Limits on short-range order in an alloy on the layered tetragonal lattice

The infinite layered tetragonal lattice consists of the integer points (x, y, z), with metric R² = 2x² + 2y² + 3z². A fraction θ of the sites hold solute atoms (n = 1), and the rest host atoms (n = 0). Each symmetry class of pairs has a mean P = ⟨nᵢnⱼ⟩ and a Warren–Cowley parameter α = (P − θ²)/(θ − θ²).

class | R² | example | pairs per site
1 | 2 | (0,0,0) to (1,0,0) | 2
2 | 3 | (0,0,0) to (0,0,1) | 1
4 | 5 | (0,0,0) to (1,0,1) | 4
5 | 7 | (0,0,0) to (1,1,1) | 4

Bound α₅ from both sides, over all arrangements with (θ, α₁, α₂, α₄) = (1/6, 0.25, −0.15, 0), (1/2, −0.2, −0.1, −0.4), (1/5, −0.2, 0.6, 0), (1/4, −0.3, 0.75, −0.3) or (1/2, −1, −0.05, 0.05).

An inequality that holds in every state of a small cluster can be averaged over all the cluster's symmetry images. That makes it a linear constraint on the moments (θ, P₁, P₂, P₄, P₅) in any configuration, periodic or not. Below, a, b, c, … are the values on a cluster's sites, in order, and brackets give the classes of their pairs. Coexisting domains of periodic structures attain any weighted mean of their moments.

For (1/6, 0.25, −0.15, 0), P = (1 + 5α)/36.
Trivially P₁ ≥ 0, so α₁ ≥ −1/5. Let I be the pure host, with moments (0, 0, 0, 0, 0). Let II be solute atoms only at (0,0,0), with periods (0,0,1), (2,0,0), (0,2,0) (4-site cell, space group P4/mmm), with moments (1/4, 0, 1/4, 0, 0). The mixture (1/3) I + (2/3) II attains it.
On the pair a (0,0,0), b (1,0,0) [in class 1], L₁ = ⟨b(1−a)⟩ = θ − P₁ ≥ 0.
P₁ = θ − L₁ ≤ 1/6, so α₁ ≤ 1. Let III be the pure solute, with moments (1, 1, 1, 1, 1). The mixture (5/6) I + (1/6) III attains it.

Now fix α₁ = 0.25, so that P₁ = 1/16.
Trivially P₂ ≥ 0, so α₂ ≥ −1/5. Let IV be solute atoms only at (0,0,0), with periods (1,1,1), (1,−1,1), (−1,1,1) (4-site cell, space group I4/mmm), with moments (1/4, 0, 0, 0, 1/4). Let V be solute atoms only where z ≡ 0 mod 2 (2-site cell, space group P4/mmm), with moments (1/2, 1/2, 0, 0, 0). The mixture (11/24) I + (5/12) IV + (1/8) V attains it.
On (0,0,0), (0,0,1) [in class 2], L₂ = ⟨b(1−a)⟩ = θ − P₂ ≥ 0.
P₂ = θ − L₂ ≤ 1/6, so α₂ ≤ 1. Let VI be solute atoms only where x + y ≡ 0 mod 2 (2-site cell, space group P4/mmm), with moments (1/2, 0, 1/2, 0, 1/2). The mixture (35/48) I + (5/24) VI + (1/16) III attains it.

Now fix α₂ = −0.15, so that P₁ = 1/16 and P₂ = 1/144.
Trivially P₄ ≥ 0, so α₄ ≥ −1/5. The mixture (17/36) I + (7/18) IV + (1/72) VI + (1/8) V attains it.
On the right triangle a (0,0,0), b (1,0,0), c (0,0,1) [ab in class 1; ac in 2; bc in 4], the integer N = a−b+c has ⟨N⟩ = θ and ⟨N²⟩ = 3θ − 2P₁ + 2P₂ − 2P₄, so N(N−1) ≥ 0 gives L₃ = θ − P₁ + P₂ − P₄ ≥ 0.
P₄ = θ − P₁ + P₂ − L₃ ≤ 1/9, so α₄ ≤ 3/5. Let VII be solute atoms only where x + y + z ≡ 0 mod 2 (2-site cell, space group I4/mmm), with moments (1/2, 0, 0, 1/2, 0). The mixture (97/144) I + (5/24) VII + (1/9) V + (1/144) III attains it.

Now fix α₄ = 0, so that P₁ = 1/16, P₂ = 1/144 and P₄ = 1/36.
Trivially P₅ ≥ 0, so α₅ ≥ −1/5. Let VIII be solute atoms only where 2x + 2y + z ≡ 0 mod 4 (4-site cell, space group I4/mmm), with moments (1/4, 0, 0, 0, 0). Let IX be solute atoms only where y ≡ 0 mod 2 (2-site cell, space group Pmmm), with moments (1/2, 1/4, 1/2, 1/4, 0). The mixture (37/72) I + (11/36) VIII + (7/144) VII + (1/72) IX + (17/144) V attains it.
On (0,0,0), (0,1,0), (1,0,1) [ab in 1; ac in 4; bc in 5], (a−b+c)(a−b+c−1) ≥ 0 gives L₄ = θ − P₁ + P₄ − P₅ ≥ 0.
P₅ = θ − P₁ + P₄ − L₄ ≤ 19/144, so α₅ ≤ 3/4. Let X be solute atoms only where y + z ≡ 0 mod 2 (2-site cell, space group Cmmm), with moments (1/2, 1/4, 0, 1/4, 1/2). The mixture (19/36) I + (5/18) IV + (1/72) VI + (1/9) X + (5/72) V attains it. These bounds on α₅ span 79% of a lone pair's range, −1/5 to 1.

For (1/2, −0.2, −0.1, −0.4), P = (1 + α)/4, so P₁ = 1/5, P₂ = 9/40 and P₄ = 3/20.
On the sites of L₄, (a+b+c−1)(a+b+c−2) ≥ 0 gives L₅ = 1 − 3θ + P₁ + P₄ + P₅ ≥ 0.
P₅ = 3θ + L₅ − 1 − P₁ − P₄ ≥ 3/20, so α₅ ≥ −2/5. The mixture (9/40) VII + (3/10) VI + (3/20) IX + (13/40) V attains it.
P₅ = θ − P₁ + P₄ − L₄ ≤ 9/20, so α₅ ≤ 4/5. The mixture (3/80) I + (3/8) VI + (9/20) X + (1/10) V + (3/80) III attains it. These bounds on α₅ span 60% of a lone pair's range, −1 to 1.

For (1/5, −0.2, 0.6, 0), P = (1 + 4α)/25, so P₁ = 1/125, P₂ = 17/125 and P₄ = 1/25.
Trivially P₅ ≥ 0, so α₅ ≥ −1/4. The mixture (37/125) I + (16/125) VIII + (12/25) II + (8/125) VII + (4/125) IX attains it.
On the sites of L₄, (a+b−c)(a+b−c−1) ≥ 0 gives L₆ = θ + P₁ − P₄ − P₅ ≥ 0.
P₅ = θ + P₁ − P₄ − L₆ ≤ 21/125, so α₅ ≤ 4/5. The mixture (71/125) I + (8/125) IV + (8/125) VII + (34/125) VI + (4/125) X attains it. These bounds on α₅ span 84% of a lone pair's range, −1/4 to 1.

For (1/4, −0.3, 0.75, −0.3), P = (1 + 3α)/16, so P₁ = 1/160, P₂ = 13/64 and P₄ = 1/160.
Trivially P₅ ≥ 0, so α₅ ≥ −1/3. The mixture (1/40) I + (3/16) VIII + (61/80) II + (1/40) IX attains it.
P₅ = θ − P₁ + P₄ − L₄ ≤ 1/4, so α₅ ≤ 1. The mixture (69/160) I + (11/80) IV + (13/32) VI + (1/40) X attains it. These bounds on α₅ span 100% of a lone pair's range, −1/3 to 1.

For (1/2, −1, −0.05, 0.05), P = (1 + α)/4, so P₁ = 0, P₂ = 19/80 and P₄ = 21/80.
P₅ = 3θ + L₅ − 1 − P₁ − P₄ ≥ 19/80, so α₅ ≥ −1/20. The mixture (21/40) VII + (19/40) VI attains it.
P₅ = θ + P₁ − P₄ − L₆ ≤ 19/80, so α₅ ≤ −1/20. The mixture (21/40) VII + (19/40) VI attains it. That forces α₅ = −1/20.

The searches whose results were kept took 0.01 s, with candidate clusters and inequalities already listed.